Two-electron density-matrix bounds for borole (C₄H₅B) with B–H3 at 2 Å, (8e, 9o)

The model geometry is planar C2v, with these bond lengths in Å: C1–C2, C3–C4 1.34; C1–C4 1.49; B–C2, B–C3 1.58; C1–H1, C4–H5 1.08; C2–H2, C3–H4 1.08; B–H3 1.17. Angles: C3–B–C2 103°, H2–C2–B 130°, H1–C1–C2 127°. From there B–H3 is set to 2 Å, the pieces moving rigidly. H is the Coulomb Hamiltonian of 8 electrons in the 9 natural orbitals of a ¹A₁ CASSCF/6-31G solution, with 13 inner orbitals (7 a₁, 6 b₂) kept full. This finite model is defined by its integrals in double precision, and its lower bounds say nothing about the continuum.

Orbitals (C2v labels; main atomic weights; outer means beyond the valence shells):
1 (a₁): σ(C1–C4); C1/C4 2p 77%, C1/C4 2s 21%
2 (b₁): π(C–C); C1/C4 2p 57%, C2/C3 2p 37%
3 (a₁): σ(B–H3); H3 1s 54%, B 2p 33%
4 (a₂): π(C1–C2, C3–C4); C2/C3 2p 62%, C1/C4 2p 37%
5 (b₁): mixed π; C2/C3 2p 50%, C1/C4 2p 43%
6 (a₁): σ*(B–H3); H3 1s 46%, B 2p 34%
7 (a₂): π*(C–C); C1/C4 2p 63%, C2/C3 2p 37%
8 (b₂): σ*(C1–C4); C1/C4 2p 62%, C1/C4 2s 34%
9 (b₁): outer C1/C4 p

The determinant Φ with occupations |222200000⟩ lies at −178.8287 hartree. E is H's lowest singlet eigenvalue, in millihartree (mEh) from there, and −E will be called the correlation energy. How closely does each positivity condition bound E, and what does it forbid?

Energy bounds are rounded outwards (lower ones down, upper ones up). The gaps and percentages that follow come from the printed numbers, and are rounded down where marked ≥.

⟨H⟩ is linear in the one- and two-electron density matrices (the moments), so its minimum under conditions that every state obeys is a lower bound, here certified in interval arithmetic. The minimizing moments are called the optimum. With annihilators a, occupations n = a†a and their total N, ⟨B†B⟩ ≥ 0 for any linear combination B of monomials aa (D), a†a† (Q) or a†a (G). For aaa (T1) or a†aa (T2), the three-electron terms cancel in ⟨B†B + BB†⟩ ≥ 0. The moments are spin-invariant, and obey the sum rules ⟨X(N − 8)⟩ = ⟨XS_z⟩ = 0 for X = 1 or a†a. So the 8 electrons form 10 singlet and 18 triplet pairs, and the 10 holes 15 and 30. The 492 distinct moments fill blocks of these sizes.
operators | A₁ | A₂ | B₁ | B₂
D, Q, spin 0 | 16 | 9 | 11 | 9
D, Q, spin 1 | 7 | 9 | 11 | 9
G, spin 0 | 23 | 18 | 22 | 18
G, spin 1 | 23 | 18 | 22 | 18
T1, spin 1/2 | 62 | 58 | 62 | 58
T1, spin 3/2 | 19 | 21 | 19 | 25
T2, spin 1/2 | 189 | 176 | 189 | 175
T2, spin 3/2 | 81 | 79 | 81 | 83

H couples Φ by V = 152 mEh to a function with occupations |220202000⟩ that lies Δ = 550 above it, so those two alone reach about Δ/2 − √(V² + Δ²/4) = −39. Full CI (1,374 ¹A₁ functions) gives a state Ψ with the leading weights |222200000⟩ 0.827, |220202000⟩ 0.055, |212110100⟩ 0.040, |222020000⟩ 0.036, |202220000⟩ 0.0085, |222000200⟩ 0.0065 and occupations 1.979, 1.921, 1.875, 1.857, 0.146, 0.125, 0.074, 0.021, 0.003. Ψ proves E ≤ −129.073 and is numerically exact, so a lower bound's gap to that is its own slack. Among cheaper upper bounds, CISD (67 functions) gives −115.4, CISDT (277 functions) gives −116.2 and CISDTQ (720 functions) gives −128.50.

In the ladder, Pauli caps each spin orbital at one electron. An eigenvalue is the least value of a condition's mean square over B with coefficients of norm 1, and the last column has those below −10⁻⁵ of the next two conditions, at each optimum.
conditions | E ≥ | gap | gap over −E | seconds | eigenvalues
D | −4068 | 3938.927 | 3052% | 0.07 | Q −3.0, G −12
D+Pauli | −2685 | 2555.927 | 1980% | 0.08 | Q −1.0, G −6.0
DQ | −1235 | 1105.927 | 857% | 0.1 | G −3.0, T1 −0.50
DG | −140.99 | 11.917 | 9.2% | 0.1 | Q −0.066, T1 −0.066
DQG | −138.05 | 8.977 | 7.0% | 0.1 | T1 −0.017, T2 −0.037
DQG+T1 | −132.02 | 2.947 | 2.3% | 0.4 | T2 −0.0079
DQG+T2 | −129.371 | 0.298 | 0.23% | 2.9 | T1 −0.00005
DQG+T1+T2 | −129.368 | 0.295 | 0.23% | 3.5 | –

D alone lets orbital 1 [σ(C1–C4)] hold 4.00 electrons, and Pauli closes 35% of the D gap.

The D+Pauli optimum violates Q, for example on orbital 1 [σ(C1–C4)]. For B = a†₁↑a†₁↓, B†B = (1−n₁↑)(1−n₁↓) = 1 − n₁↑ − n₁↓ + n₁↑n₁↓ has the mean 0.007 in Ψ, but −0.996 in that optimum. In all, Q closes 57% of the D+Pauli gap. Imposing this inequality alone gives E ≥ −2332, or 24% of the gain from Q.

The DQ optimum violates G, for example on orbitals 2 [π(C–C)], 4 [π(C1–C2, C3–C4)], 5 [mixed π] and 7 [π*(C–C)]. Take B₁ = a†₅↑a₂↓ and B₂ = a†₇↑a₄↓.
rounded mean of | Ψ | DQ
B₁†B₁ = n₂↓(1−n₅↑) = n₂↓ − n₂↓n₅↑ | 0.906 | −0.155
B₂†B₂ = n₄↓(1−n₇↑) = n₄↓ − n₄↓n₇↑ | 0.908 | −0.166
B₁†B₂ = a†₂↓a₅↑a†₇↑a₄↓ = −a†₂↓a†₇↑a₅↑a₄↓ | 0.015 | 1.190
The last column's −0.166 for B₂ is already impossible, and the cross term makes it worse. For B = B₁ − B₂, ⟨B†B⟩ = −0.155 − 0.166 − 2×1.190 = −2.701, against 1.784 in Ψ. In all, G closes 99.2% of the DQ gap. Imposing this 2×2 block alone gives E ≥ −1230, or 0.5% of the gain from G. All of G on these 4 orbitals gives E ≥ −1032, or 19% of that gain.

The DG optimum violates Q, for example on orbitals 3 [σ(B–H3)], 4 [π(C1–C2, C3–C4)] and 5 [mixed π]. Take B₁ = a†₅↑a†₅↓, B₂ = a†₃↑a†₃↓ and B₃ = a†₄↑a†₄↓.
rounded mean of | Ψ | DG
B₁†B₁ = (1−n₅↑)(1−n₅↓) = 1 − n₅↑ − n₅↓ + n₅↑n₅↓ | 0.904 | 0.888
B₂†B₂ = (1−n₃↑)(1−n₃↓) = 1 − n₃↑ − n₃↓ + n₃↑n₃↓ | 0.062 | 0.057
B₃†B₃ = (1−n₄↑)(1−n₄↓) = 1 − n₄↑ − n₄↓ + n₄↑n₄↓ | 0.049 | 0.038
B₁†B₂ = a₅↓a₅↑a†₃↑a†₃↓ = a†₃↑a†₃↓a₅↓a₅↑ | 0.000 | −0.034
B₁†B₃ = a₅↓a₅↑a†₄↑a†₄↓ = a†₄↑a†₄↓a₅↓a₅↑ | −0.189 | −0.191
B₂†B₃ = a₃↓a₃↑a†₄↑a†₄↓ = a†₄↑a†₄↓a₃↓a₃↑ | 0.000 | −0.046
For B = B₁ + 2B₂ + 3B₃, the last column gives ⟨B†B⟩ = 0.888 + 4×0.057 + 9×0.038 − 4×0.034 − 6×0.191 − 12×0.046 = −0.376, against 0.459 in Ψ. In all, Q closes 25% of the DG gap. Imposing this 3×3 block alone gains next to nothing. All of Q on these 3 orbitals gives E ≥ −140.97, or 0.7% of the gain from Q.

The DQG optimum violates T1, for example on orbitals 2 [π(C–C)], 3 [σ(B–H3)], 4 [π(C1–C2, C3–C4)], 5 [mixed π] and 7 [π*(C–C)]. Take B₁ = a₅↓a₃↑a₂↑ and B₂ = a₇↓a₄↑a₃↑ (braces are anticommutators).
rounded mean of | Ψ | DQG
{B₁†, B₁} = n₂↑n₃↑n₅↓ + (1−n₂↑)(1−n₃↑)(1−n₅↓) = 1 − n₂↑ − n₃↑ − n₅↓ + n₂↑n₃↑ + n₂↑n₅↓ + n₃↑n₅↓ | 0.052 | 0.081
{B₂†, B₂} = n₃↑n₄↑n₇↓ + (1−n₃↑)(1−n₄↑)(1−n₇↓) | 0.022 | 0.000
{B₁†, B₂} = −[n₃↑ + (1−n₃↑)]a†₂↑a†₅↓a₇↓a₄↑ = −a†₂↑a†₅↓a₇↓a₄↑ | 0.030 | 0.034
In the last column B₂ has a mean square of about zero, which by Cauchy–Schwarz leaves no room for such a cross term. For B = B₁ − 2B₂, ⟨B†B + BB†⟩ = 0.081 + 4×0.000 − 4×0.034 = −0.055, against 0.020 in Ψ. In all, T1 closes 67% of the DQG gap. Imposing this 2×2 block alone gives E ≥ −138.01, or 0.7% of the gain from T1. All of T1 on these 5 orbitals gives E ≥ −137.21, or 14% of that gain.

The DQG optimum violates T2, for example on orbitals 2 [π(C–C)], 3 [σ(B–H3)] and 4 [π(C1–C2, C3–C4)]. For B = a†₂↓a₄↑a₃↑, {B†, B} = (1−n₂↓)n₃↑n₄↑ + n₂↓(1−n₃↑)(1−n₄↑) = n₂↓ − n₂↓n₃↑ − n₂↓n₄↑ + n₃↑n₄↑ has the mean 0.019 in Ψ, but −0.009 in that optimum. In all, T2 closes 97% of the DQG gap. Imposing this inequality alone gives E ≥ −138.03, or 0.2% of the gain from T2. All of T2 on these 3 orbitals gives E ≥ −137.91, or 1.6% of that gain.

The DQG+T1 optimum violates T2, for example on orbitals 3 [σ(B–H3)], 6 [σ*(B–H3)] and 8 [σ*(C1–C4)]. For B = a†₈↑a₆↑a₃↑, {B†, B} = n₃↑n₆↑(1−n₈↑) + (1−n₃↑)(1−n₆↑)n₈↑ = n₈↑ + n₃↑n₆↑ − n₃↑n₈↑ − n₆↑n₈↑ has the rounded mean 0.0000 in Ψ, but −0.0003 in that optimum. In all, T2 closes 90% of the DQG+T1 gap. Imposing this inequality alone gains next to nothing. All of T2 on these 3 orbitals gains next to nothing.

The optima's moments, here and above, are uncertified. In this selection, n with no arrow counts both spins, and S is an orbital's spin.
rounded mean of | Ψ | DQG+T1+T2 | DQG+T1 | DQG | DQ
n₁ | 1.979 | 1.978 | 1.976 | 1.973 | 1.000
n₂ | 1.921 | 1.921 | 1.918 | 1.921 | 0.986
n₃ | 1.875 | 1.875 | 1.874 | 1.871 | 1.000
n₄ | 1.857 | 1.856 | 1.852 | 1.837 | 1.000
n₅ | 0.146 | 0.147 | 0.154 | 0.164 | 0.986
n₆ | 0.125 | 0.125 | 0.127 | 0.126 | 1.000
n₇ | 0.074 | 0.074 | 0.074 | 0.075 | 1.000
n₈ | 0.021 | 0.021 | 0.022 | 0.026 | 1.000
n₉ | 0.003 | 0.003 | 0.004 | 0.006 | 0.028
a†₆↑a†₆↓a₃↓a₃↑ | −0.242 | −0.242 | −0.242 | −0.242 | −0.001
a†₅↑a†₅↓a₄↓a₄↑ | −0.189 | −0.190 | −0.187 | −0.194 | 0.001
a†₅↑a†₅↓a₂↓a₂↑ | −0.094 | −0.094 | −0.096 | −0.088 | −0.001
S₂·S₄ | −0.030 | −0.030 | −0.028 | −0.029 | 0.063
S₅·S₇ | −0.030 | −0.030 | −0.027 | −0.030 | 0.054

So −129.368 ≤ E ≤ −129.073. CISD provably holds at least 115.4/138.05 ≥ 83.5% of the correlation energy by DQG, and 115.4/129.368 ≥ 89.2% by DQG+T1+T2.